Temple's bound with a proved gap for a 10-site piece of the triangular lattice in the Hubbard model

The sites, with one orbital each, lie on a triangular grid:

   1
 2   3   4   5   6
       7   8   9
        10

The 16 nearest-neighbour bonds are 1–2–3–4–5–6, 7–8–9, 1–3, 3–7, 4–7, 4–8, 5–8, 5–9, 6–9, 7–10 and 8–10. The Hamiltonian is H = −t Σ hᵢⱼ + U Σ nᵢ↑nᵢ↓, where hᵢⱼ = Σσ (c†ᵢσ cⱼσ + h.c.) hops along a bond. Here t = 1 and U = 1.5, so energies are in units of t.

With seven electrons and total spin 1/2, this finite lattice model has 13,860 multiplets, with energies E₀ ≤ E₁ ≤ …. We bound E₀ from both sides, using only products of the Hamiltonian with vectors.

Bounds are rounded outwards: lower ones (including Temple's ρ) down, and upper ones (the mean energies) up. Differences and percentages come from the printed numbers.

Temple's inequality says that a state with mean energy m and variance σ² gives E₀ ≥ m − σ²/(ρ − m), provided that m < ρ ≤ E₁. It follows from ⟨(H − E₀)(H − ρ)⟩ ≥ 0. A Ritz value for E₁ is an upper bound, so it can't serve as ρ. But the repulsion is positive, so no level Eⱼ falls as U grows, and at U = 0 all are known. The one-electron levels are −3.62057, −2.22932, −1.45995, −0.32166, 0.37425, 0.86044, 1, 1.59066, 1.77541 and 2.03075. Listing their occupations from the lowest up, the free doublets begin:

level | occupations | energy
E₀ | 2221 | −14.94134
E₁ | 22201 | −14.24543
E₂ | 2212 | −13.80305
E₃ | 222001 | −13.75924
E₄ | 2220001 | −13.61968
E₅–E₆ | 22111 | −13.10714
E₇ | 2122 | −13.03368
E₈ | 22200001 | −13.02902
E₉ | 222000001 | −12.84427
E₁₀–E₁₁ | 221101 | −12.62095

The free E₁ gives ρ = −14.246, but at U = 1.5 the best trial state has m = −13.4125198, which is above it. So start from E₁₀ ≥ −12.621 and raise U in steps, with the start and the steps planned from the numerical low spectrum up to the final U. Eⱼ ≥ x means that at most j levels lie below x, so finding i of them in a window under x leaves at most j − i below the window, there and at all larger U. Residuals verify each value to 10⁻⁴ (0.4 s in all, without the planning).

U | known | eigenvalues found below that | conclusion
0.15 | E₁₀ ≥ −12.621 | −12.6649, −12.8410, −12.8468, −12.9174, −12.9418 | E₅ ≥ −12.942
0.55 | E₅ ≥ −12.942 | −12.9774, −13.0925, −13.1612 | E₂ ≥ −13.162
0.95 | E₂ ≥ −13.162 | −13.1764 | E₁ ≥ −13.177

So ρ = −13.177 is valid at U = 1.5, whereas such a chain from E₇ or E₉ is estimated to end near −13.28 or −13.23. The trial states are Lanczos vectors grown from the free ground doublet, which has Σ⟨nᵢ↑nᵢ↓⟩ = 2×0.1204 + 0.1451 + 0.1115 + 0.1203 + 0.0872 + 0.1197 + 0.1005 + 0.1142 + 0.1297 = 1.1690, and so m ≈ −14.94134 + 1.5×1.1690. The tridiagonal matrix begins with −13.19, −6.13, −3.75, −1.83, −1.34 on its diagonal and 1.20, 2.55, 4.37, 5.38 beside it. Lehmann's bound is Temple's for the vector of the same Krylov space that makes it highest. Widths are shares of the 0.225 that m gains in all.

Lanczos steps | m ≥ E₀ | σ² | ρ − m | Temple | width | Lehmann | width
0 | −13.18791 | 1.434 | 0.01091 | −144.7 | 58450% | −144.7 | 58450%
1 | −13.38547 | 0.17186 | 0.20847 | −14.21 | 366% | −14.14 | 335%
2 | −13.4049 | 0.0422 | 0.2279 | −13.60 | 87% | −13.56 | 69%
3 | −13.409 | 0.0138 | 0.232 | −13.469 | 27% | −13.451 | 19%
4 | −13.4109 | 0.00645 | 0.2339 | −13.439 | 12% | −13.428 | 7.6%
6 | −13.41208 | 0.00188 | 0.23508 | −13.4201 | 3.6% | −13.4159 | 1.7%
8 | −13.41239 | 0.000551 | 0.23539 | −13.4148 | 1.1% | −13.4135 | 0.49%
10 | −13.41248 | 0.000164 | 0.23548 | −13.41318 | 0.31% | −13.41278 | 0.13%
12 | −13.412510 | 0.000043 | 0.235510 | −13.41270 | 0.084% | −13.412591 | 0.036%
15 | −13.4125198 | 0.0000075 | 0.2355198 | −13.412552 | 0.014% | −13.412533 | 0.0059%

Taking E₀ ≈ −13.4125198, after two steps the upper bound is off by 0.0076 and Temple's by 0.19. The inequality allows the admixed states to sit at ρ, 0.236 above E₀, while their typical excitation energy σ²/(m − E₀) is 0.0422/0.0076 ≈ 5.6. The numerical E₁ ≈ −12.646 in place of ρ would narrow Temple's last bracket by a factor of 3.25. Temple's last bound is −13.412552, and Lehmann's best gives −13.412533 ≤ E₀ ≤ −13.4125198. This doublet is nondegenerate, with the next at least 0.2355198 higher.